Is there a gap in a qutrit chain with the moves 02 ↔ 11 ↔ 20 and 12 ↔ 21?

Each site of an infinite chain has the states |0⟩, |1⟩, |2⟩, and H = Σhᵢ, where hᵢ acts on 2 consecutive sites as P₁ + P₂ + 2P₃, with orthogonal projectors on
P₁: |02⟩ − 3|11⟩ + |20⟩
P₂: 3|12⟩ − |21⟩
P₃: the span of |01⟩, |10⟩
Bound Δ, the infimum of the positive spectrum over all finite defects and domain walls between zero-energy states.

Lower bounds on the levels εₘ are rounded down.

The moves conserve the count N(1) + 2N(2). Up to period 3, the repeating patterns on which no term acts are 0 and 2.

On 3 sites, h₁+h₂ splits the strings on which it acts into connected classes:
001 (and 1 more with this spectrum): 2
002 011 020 110 200: [[1,−3,1,0,0], [−3,31,−3,0,0], [1,−3,2,−3,1], [0,0,−3,31,−3], [0,0,1,−3,1]]/11, characteristic polynomial x(11x² − 32x + 2)(11x² − 34x + 6), eigenvalues 0, (16 − 3√26)/11, (17 − √223)/11, (16 + 3√26)/11, (17 + √223)/11
010 (and 1 more with this spectrum): 4
012 021 102 111 120 201 210: [[319,−33,0,0,0,0,0], [−33,21,0,−30,0,10,0], [0,0,230,−30,10,0,0], [0,−30,−30,180,−30,−30,0], [0,0,10,−30,109,0,−33], [0,10,0,−30,0,230,0], [0,0,0,0,−33,0,231]]/110, eigenvalues 0.105, 0.831, 1.50, 2.09, …
022 112 121 202 211 220: [[10,−30,0,10,0,0], [−30,189,−33,−30,0,0], [0,−33,110,0,−33,0], [10,−30,0,20,−30,10], [0,0,−33,−30,101,−30], [0,0,0,10,−30,10]]/110, characteristic polynomial x²(12100x⁴ − 48400x³ + 61511x² − 26222x + 1587), eigenvalues 0 (×2), 0.0720, 0.765, 1.24, 1.93
122 212 221: [[9,−3,0], [−3,10,−3], [0,−3,1]]/10, eigenvalues 0, 7/10, 13/10

Lower bounds. Let εₘ be the least nonzero level of m consecutive terms with open ends. Terms more than 1 apart commute, so their products are ≥ 0, and ‖h‖ ≤ 2. Squaring the block and adding its translates, as Knabe did, then gives Δ ≥ (mεₘ − 2)/(m − 1), which no length below makes positive. A semidefinite program also looks for a γ for which H² − γH splits into positive m-term pieces and positive distant products, so Δ ≥ γ.
m | largest matrix | εₘ ≥ | in the class of | unknowns in the program | γ | seconds
2 | 7 | 0.0639 | 002 | 4 | fails (≈ −0.60) | 0.02
3 | 19 | 0.0262 | 0022 | 55 | fails (≈ −0.038) | 0.04
4 | 51 | 0.0128 | 00222 | – | not run | 0.02
5 | 141 | 0.00731 | 002222 | – | not run | 0.07

Upper bounds. H maps a finite defect in such patterns only to other shapes and positions of it, and any positive level among these is at least Δ (z is the Bloch phase per step, tried at ±1). A search of hundreds of defects for low levels gave these examples:
- …222 1 222… only hops, in steps of 1. On it 10H = 10 − 3z − 3z⁻¹. At z = 1 this is 2/5.
- …000 2 000… and …000 11 000… form a closed class, which travels in steps of 1. On it 11H = [[2+z+z⁻¹,−3−3z⁻¹], [−3−3z,53]]. Its rank is 1 at z = −1, with null vector (1, 0), but 2 at z = 1. So a band rises continuously from zero, as about 0.075 times the squared change in wave number.

Hence Δ = 0, and no block of any length could give a positive bound.